Density-matrix conditions for a nine-site piece of the triangular lattice in the attractive Hubbard model

The sites, with one orbital each, lie on a triangular grid:

 1   2   3   4
       5       6
         7   8   9

The 11 nearest-neighbour bonds are 1–2–3–4, 7–8–9, 2–5, 3–5, 4–6, 5–7, 6–8 and 6–9. The Hamiltonian is H = −Σ tᵢⱼhᵢⱼ + U Σ nᵢ↑nᵢ↓, where hᵢⱼ = Σσ (c†ᵢσ cⱼσ + h.c.) hops along a bond. The hopping tᵢⱼ is 1.5 on 6–9 and 8–9, and 1 on the other bonds, with U = −4.

We bound E₀, the lowest energy of this finite lattice model with 10 electrons and any spin, by minimizing ⟨H⟩ under conditions that every two-electron density matrix obeys. The dual solutions are verified in interval arithmetic.

Bounds are rounded outwards (lower ones down, upper ones up, after a tiny safety margin that can shift even round values). Gaps, gains and their percentages come from the printed numbers.

The one-electron levels are −2.976, −2.317, −1, −0.590, 0.364, 1, 1.531, 1.988 and 2, so 10 free electrons close a shell below a gap of 0.636. The best determinant found gives E₀ ≤ −25.864 and a Lanczos vector of spin 0 over 15,876 determinants gives E₀ ≤ −27.037, a correlation energy of 1.173.

Averaged over spin rotations and the symmetry (3↔5, 4↔7, 6↔8), the one- and two-electron density matrices have 918 distinct entries, which fix ⟨H⟩ and are tied by ⟨Σnᵢ⟩ = 10 and ⟨c†c(Σnᵢ − 10)⟩ = 0. Condition D asks for ⟨A†A⟩ ≥ 0 for every combination A of products cc, which gives blocks of 45 singlet and 36 triplet pairs. Alone, it lets all 45 electron pairs take the ground state of two electrons with the one-body terms divided by 9. That energy is at least −4.0531 for a singlet and −0.5881 for a triplet, so E₀ ≥ 45×(−4.0531) = −182.3895. This puts 4.67 electrons in one orbital.

Q does the same for c†c†, and G for c†c less a constant, with 81 charge and 81 spin operators. T1 and T2 ask for ⟨A†A + AA†⟩ ≥ 0 with A made of ccc or of c†cc, in which three-electron terms cancel. Here their terms lie on at most two sites or on one of the 14 connected triples. Symmetry splits the blocks further.

conditions | largest block | seconds | E₀ ≥ | gap/correlation energy
DQ | 27 | 0.7 | −117.362 | 7700%
DG | 45 | 1.4 | −27.539 | 43%
DQG | 45 | 1.0 | −27.321 | 24%
DQG + T1 | 53 | 1.3 | −27.285 | 21%
DQG + T2 terms within a bond | 45 | 1.5 | −27.317 | 24%
DQG + T2 terms on any two sites | 123 | 2.3 | −27.185 | 13%
DQG + T1 + T2 | 165 | 4.6 | −27.113 | 6.5%

The optima found violate the missing conditions by these lowest eigenvalues, for A with a unit vector of coefficients over distinct products of spin orbitals.

optimum | Q (singlet, triplet) | G (charge, spin) | T1 (spin ½, 3/2) | T2 (spin ½, 3/2)
D | −2.7, −2.7 | −14, −19 | −3.9, −3.9 | −19, −19
DQ | imposed | −3.0, −3.0 | −0.48, −0.40 | −3.0, −3.0
DG | −0.074, −0.026 | imposed | −0.064, −0.0023 | −0.10, −0.053
DQG | imposed | imposed | −0.026, −0.0045 | −0.036, −0.023
DQG + T1 | imposed | imposed | imposed | −0.032, −0.019

A most violated T2 operator at the DQG optimum has 0.2%, 83.8% and 16.0% of its weight on one, two and three sites. Of the 0.208 that T1 and T2 gain together, T1 alone brings 17% and T2 within bonds 2%. Taking one block out of DQG lowers its unrounded bound by 89.609 for G's spin block, 0.104 for Q's singlets, 0.065 for G's charge block, 0.035 for D's singlets and 0.009 for Q's triplets, and by under 0.001 for D's triplets. Some of the uncertified optimal moments compare with the symmetry-averaged trial state's as follows.

moment | DQ | DQG | all five | trial state
⟨n₁⟩ | 1.047 | 1.760 | 1.778 | 1.803
⟨n₂⟩ | 1.132 | 0.889 | 0.862 | 0.841
⟨n₃⟩ | 1.114 | 0.859 | 0.848 | 0.823
⟨n₄⟩ | 1.095 | 1.609 | 1.665 | 1.717
⟨n₆⟩ | 1.134 | 0.700 | 0.671 | 0.640
⟨n₁↑n₁↓⟩ | 3.376 | 0.836 | 0.842 | 0.856
⟨n₂↑n₂↓⟩ | 3.151 | 0.326 | 0.303 | 0.290
⟨n₃↑n₃↓⟩ | 3.193 | 0.314 | 0.298 | 0.282
⟨n₄↑n₄↓⟩ | 3.251 | 0.729 | 0.755 | 0.784
⟨n₆↑n₆↓⟩ | 3.134 | 0.222 | 0.196 | 0.177
⟨h₁₂⟩ | 0.134 | 0.788 | 0.801 | 0.789
⟨h₂₃⟩ | 0.169 | 0.936 | 0.945 | 0.963
⟨h₃₄⟩ | 0.148 | 0.763 | 0.747 | 0.708
⟨h₃₅⟩ | 0.167 | 0.966 | 0.989 | 1.017
⟨h₄₆⟩ | 0.133 | 0.807 | 0.778 | 0.744
⟨S₁·S₂⟩ | −0.007 | −0.045 | −0.049 | −0.050
⟨S₂·S₃⟩ | −0.011 | −0.056 | −0.061 | −0.065
⟨S₃·S₄⟩ | −0.008 | −0.038 | −0.042 | −0.041
⟨S₃·S₅⟩ | −0.011 | −0.059 | −0.065 | −0.069
natural occupation 4 | 1.115 | 1.878 | 1.890 | 1.891
natural occupation 5 | 1.000 | 1.761 | 1.742 | 1.773
natural occupation 6 | 1.000 | 0.208 | 0.200 | 0.171
natural occupation 7 | 1.000 | 0.199 | 0.186 | 0.165

As the electron number N varies, the first three rungs give these lower bounds.

N | best determinant | trial spin | E₀ ≤ | DQ | DG | DQG | last gap/correlation energy
6 | −17.536 | 0 | −18.778 | −61.861 | −19.038 | −19.011 | 19%
7 | −19.018 | 1/2 | −20.241 | −85.630 | −21.409 | −21.348 | 91%
8 | −22.091 | 0 | −23.263 | −113.181 | −23.697 | −23.605 | 29%
9 | −23.301 | 1/2 | −24.443 | −144.001 | −25.720 | −25.545 | 96%
10 | −25.864 | 0 | −27.037 | −117.362 | −27.539 | −27.321 | 24%
11 | −26.560 | 1/2 | −27.538 | −93.641 | −29.063 | −28.650 | 114%
12 | −28.798 | 0 | −29.703 | −73.781 | −30.334 | −29.893 | 21%